Barta bounds for the 9iφ level of CaH²⁰⁺ at R = 1.2

An electron in ℝ³ has H = −½Δ − 20/r_A − 1/r_B in atomic units, with A and B fixed 1.2 apart. With ξ = (r_A+r_B)/1.2 and η = (r_B−r_A)/1.2, 9iφ is ρ³e^(3iφ)f(ξ)g(η), in cylindrical ρ and φ, where f has 2 nodes and g has 3 nodes. We enclose its energy E without any integral.

Bounds are rounded outwards (lower ones down, upper ones up). Gaps come from the printed bounds.

For E = −(25/18)p², 2r_Ar_B(H−E) acts on fg as the sum of
X = −(ξ²−1)∂² − 8ξ∂ + p²(ξ²−1) − 25.2ξ and Y = −(1−η²)∂² + 8η∂ + p²(1−η²) − 22.8η.
X's third eigenvalue α and Y's fourth β grow with p and cancel at 9iφ, so α + β ≥ 0 at some p proves E ≥ −(25/18)p². Barta's inequality, applied between the nodes, keeps them within the ranges of Xf/f and Yg/g for trial functions with the right numbers of nodes. These ratios have poles unless Xf and Yg vanish at the nodes.

From below, take p = 1.405, t = (ξ−1)/(ξ+1) in [0,1), and f = (ξ+1)^(4.968) e^(−1.405ξ)h(t). Then Xf/f has the term (2.81×8.968 − 25.2)ξ ≥ 0.00008, and the rest is −33.8321 − 39.5850t − [t(1−t)²h″ + (4 + 2.316t − 11.936t²)h′]/h. Put h = (t−0.6)(t−0.7409)exp(∫v dt) with v ≈ 1.8251 − 0.6979t, which makes Xf vanish at 0.6 and 0.7409. That makes the rest
−29.0670 − 11.7584t + 20.2027t² − 13.7531t³ + 3.5214t⁴ − 0.4870t⁵,
whose turning and end values are −29.0670 at t = 0, −31.4141 at 0.53, −31.2870 at 0.88 and −31.3415 at 1. Adding the ξ term's 0.00008, α ≥ −31.415.
Put g = (η+0.286)(η−0.255)(η−0.677)exp(∫v dη) with v = ℓ + (η+0.286)(η−0.255)(η−0.677)(−0.002), where ℓ ≈ 1.6255 − 0.0530η + 0.0037η² has the least degree that makes Yg vanish at −0.286, 0.255 and 0.677. Then Yg/g = 1.9740 − 22.8η − 1.9740η² − (1−η²)(2.5889 − 0.1618η + 0.0131η² − 0.0070η³ + 0.0002η⁴ − (2×10⁻⁵)η⁵ + (4×10⁻⁶)η⁶) + 8η(1.6254 − 0.0529η + 0.0050η² − 0.002η³) − (−32.3513 − 9.6612η + 0.3011η² − 0.0275η³ + 0.012η⁴), the last bracket coming from differentiating the factor (η+0.286)(η−0.255)(η−0.677). That is
31.7363 + 0.0260η − 0.1222η² − 0.0872η³ − 0.0151η⁴ − 0.0070η⁵ + 0.0002η⁶ − (2×10⁻⁵)η⁷ + (4×10⁻⁶)η⁸,
whose turning and end values are 31.6675 at η = −1, 31.7376 at 0.10 and 31.5310 at 1. So β ≥ 31.531, α + β ≥ 0.116, and E ≥ −(25/18)(1.405)² ≥ −2.742. Here and below, coefficients are shown rounded, but each step and value uses the exact ones.

From above, take p = 1.397, and f = (ξ+1)^(5.019) e^(−1.397ξ)h(t). Then Xf/f has the term (2.794×9.019 − 25.2)ξ ≤ −0.000914, and the rest is −34.0991 − 40.2474t − [t(1−t)²h″ + (4 + 2.45t − 12.038t²)h′]/h. Put h = (t−0.6043)(t−0.7432)exp(∫v dt) with v ≈ 2.4162 − 1.5682t, which makes Xf vanish at 0.6043 and 0.7432. That makes the rest
−31.7626 − 8.5722t + 31.0623t² − 34.4909t³ + 12.4968t⁴ − 2.4593t⁵,
whose turning and end values are −31.7626 at t = 0, −32.4914 at 0.20, −31.7341 at 0.63 and −33.7259 at 1. Adding the ξ term's −0.000914, α ≤ −31.735.
Put g = (η+0.286)(η−0.255)(η−0.677)exp(∫v dη) with v = ℓ + (η+0.286)(η−0.255)(η−0.677)(−0.002), where ℓ ≈ 1.6255 − 0.0530η + 0.0037η² has the least degree that makes Yg vanish at −0.286, 0.255 and 0.677. Then Yg/g = 1.9516 − 22.8η − 1.9516η² − (1−η²)(2.5889 − 0.1618η + 0.0131η² − 0.0070η³ + 0.0002η⁴ − (2×10⁻⁵)η⁵ + (4×10⁻⁶)η⁶) + 8η(1.6254 − 0.0529η + 0.0050η² − 0.002η³) − (−32.3513 − 9.6612η + 0.3011η² − 0.0275η³ + 0.012η⁴)
= 31.7139 + 0.0260η − 0.0998η² − 0.0872η³ − 0.0151η⁴ − 0.0070η⁵ + 0.0002η⁶ − (2×10⁻⁵)η⁷ + (4×10⁻⁶)η⁸,
whose turning and end values are 31.6675 at η = −1, 31.6672 at −0.96, 31.7155 at 0.11 and 31.5310 at 1. So β ≤ 31.716, α + β ≤ −0.019, and E ≤ −(25/18)(1.397)² ≤ −2.710.

At p = 1.405, α's floor −31.415 becomes −35.17 with the node 0.6 at 0.59, −62.28 with the node 0.6 at 0.61, −89.08 with the node 0.7409 at 0.7309 and −39.33 with the node 0.7409 at 0.7509. At p = 1.405, β's floor 31.531 becomes 26.22 with the node −0.286 at −0.336, 4.19 with the node −0.286 at −0.236, −6.28 with the node 0.255 at 0.205, 14.39 with the node 0.255 at 0.305, −5.70 with the node 0.677 at 0.627, 1.36 with the node 0.677 at 0.727 and 31.535 without the coefficient −0.002. A floor can rise here because the certificate's numbers were rounded. Without (ξ+1)^(4.968), Xf/f would fall like −13.96ξ and give no bound.

Tuning p, the nodes and the polynomials in the two exponents, of the listed degrees in t and η, gives these bounds on E. It starts from a fit to the finite-difference results below. The slack is how far the floors lie under α and β at the true p.
degrees | lower | upper | gap/(−E) | slack under α, β | time
2, 3 | −2.729 | −2.713 | 0.59% | 0.07, 0.002 | 0.1 s
2, 4 | −2.729 | −2.713 | 0.59% | 0.07, 0.0002 | 0.1 s
3, 5 | −2.7258 | −2.7228 | 0.11% | 0.004, 2×10⁻⁵ | 0.2 s
3, 6 | −2.7258 | −2.7228 | 0.11% | 0.004, 3×10⁻⁶ | 0.2 s
4, 7 | −2.72566 | −2.72543 | 0.0084% | 0.001, <10⁻⁶ | 0.1 s
5, 9 | −2.725596 | −2.725545 | 0.0019% | 0.0001, <10⁻⁶ | 0.2 s
6, 11 | −2.7255913 | −2.7255854 | 0.00022% | 4×10⁻⁵, <10⁻⁶ | 0.3 s

Finite differences, uncertified, give E ≈ −2.72559 and α = −β ≈ −31.68, with f vanishing at t ≈ 0.602 and 0.742 and g vanishing at η ≈ −0.286, 0.255 and 0.677.